An electron and two charges in a hard spheroid

Let r₁ and r₂ be the distances from z = −1 and z = 1 on the axis. An electron is kept to r₁ + r₂ < 3, with ψ = 0 on the boundary and H = −½∇² + 1/r₁ − 2/r₂, in effective atomic units. Enclose E, the lowest level with L_z = 2, in the 3D continuum.

Bounds are rounded outwards (lower ones down, upper ones up), as are the least and greatest ratios before they are added. Gaps come from the printed numbers.

Removing the wall and the repulsion gives E ≥ −2/9.

With ξ, η = (r₁ ± r₂)/2 and ψ = (x + iy)² f(ξ)g(η), 2r₁r₂(H − ε)ψ/ψ = α(ξ) + β(η), where
  αf = (1 − ξ²)f″ − 6ξf′ − (2εξ² + 2ξ)f,
  βg = (η² − 1)g″ + 6ηg′ + (2εη² − 6η)g.
For positive f and g that vanish at the wall, min α + min β ≥ 0 proves E ≥ ε, and max α + max β ≤ 0 proves E ≤ ε, since (H − ε)ψ/ψ then has one sign (Barta). Put ξ = 1 + ½t in f and η = 1 − 2t in g, with derivatives in t from now on. When a quotient's numerator and denominator are expanded in t^j(1 − t)^(n − j), it is a weighted mean of the ratios of their coefficients.

At ε = 10:
  αf = −(4t + t²)f″ − (12 + 6t)f′ − (22 + 21t + 5t²)f, and a finite α needs f″(1) = −(18/5)f′(1),
  f = (1 − t)(19 − 19t + 5t²) = 19 − 38t + 24t² − 5t³,
  α = (38 − 65t + 74t² − 10t³ − 25t⁴)/(19 − 19t + 5t²),
  with ratios 38/19 ≈ 2.000, 87/57 ≈ 1.526, 107/62 ≈ 1.726, 95/29 ≈ 3.276, 12/5 ≈ 2.400.
  βg = −(t − t²)g″ − (3 − 6t)g′ + (14 − 68t + 80t²)g,
  g = 2 + 6t − 3t² − 4t³ − 3t⁴ + t⁵ + 2t⁶,
  β = (10 + 8t − 272t² + 604t³ − 153t⁴ − 148t⁵ − 148t⁶ − 56t⁷ + 160t⁸)/(2 + 6t − 3t² − 4t³ − 3t⁴ + t⁵ + 2t⁶),
  with ratios 10/2 ≈ 5.000, 88/22 ≈ 4.000, 64/95 ≈ 0.674, −300/216 ≈ −1.389, −233/282 ≈ −0.826, 680/211 ≈ 3.223, 898/84 ≈ 10.690, 116/15 ≈ 7.733, 5/1 ≈ 5.000.
Since 1.52 − 1.39 > 0, E ≥ 10.

At ε = 13:
  αf = −(4t + t²)f″ − (12 + 6t)f′ − (28 + 27t + 6.5t²)f,
  f = (1 − t)(34 − 26t − 3t² + 6t³ − t⁴) = 34 − 60t + 23t² + 9t³ − 7t⁴ + t⁵,
  α = (−232 + 154t + 47t² + 20t³ − 64.5t⁴ − 12t⁵ + 6.5t⁶)/(34 − 26t − 3t² + 6t³ − t⁴),
  with ratios −232/34 ≈ −6.824, −1238/178 ≈ −6.955, −2663/377 ≈ −7.064, −2892/414 ≈ −6.986, −1662.5/249 ≈ −6.677, −515/78 ≈ −6.603, −81/10 ≈ −8.100.
  βg = −(t − t²)g″ − (3 − 6t)g′ + (20 − 92t + 104t²)g,
  g = 3 + 17t + 9t² − 67t³ + 16t⁴ + 45t⁵ − 22t⁶,
  β = (9 + 94t + 59t² − 2392t³ + 6421t⁴ − 4234t⁵ − 4368t⁶ + 6704t⁷ − 2288t⁸)/(3 + 17t + 9t² − 67t³ + 16t⁴ + 45t⁵ − 22t⁶),
  with ratios 9/3 ≈ 3.000, 166/41 ≈ 4.049, 969/212 ≈ 4.571, 440/512 ≈ 0.859, −734/621 ≈ −1.182, 2504/382 ≈ 6.555, 647/115 ≈ 5.626, 74/17 ≈ 4.353, 5/1 ≈ 5.000.
Since −6.60 + 6.56 < 0, E ≤ 13.

Polynomials fitted to flatten α and β do better, and are checked exactly. Numerical solutions guide the fits and each ε. The ranges are taken at ε ≈ E, and gaps are relative to the rise 11.6 above the free level for charge 2.
degree | range of α | range of β | lower | upper | relative gap | seconds
2 | 31 | 13 | 6 | 25 | 1.6 | 0.2
3 | 1.5 | 5.7 | 10.4 | 15.5 | 0.44 | 0.2
4 | 0.75 | 3.0 | 10.8 | 12.4 | 0.14 | 0.2
6 | 0.0051 | 0.34 | 11.36 | 11.49 | 0.011 | 0.1
8 | 2.1e-5 | 0.023 | 11.4147 | 11.4232 | 7.3e-4 | 0.2
11 | 2.2e-9 | 8.7e-5 | 11.418770 | 11.418802 | 2.8e-6 | 0.2
15 | 1.7e-13 | 3.5e-8 | 11.418786003 | 11.418786016 | 1.1e-9 | 0.2
α and β approach the separation constants −2.233 and 2.233 (uncertified).

Varying the wall's ξ:
wall's ξ | lower | upper
1.35 | 17.49501 | 17.49503
1.5 | 11.41878 | 11.41879
1.7 | 7.40343 | 7.40344
1.9 | 5.22582 | 5.22583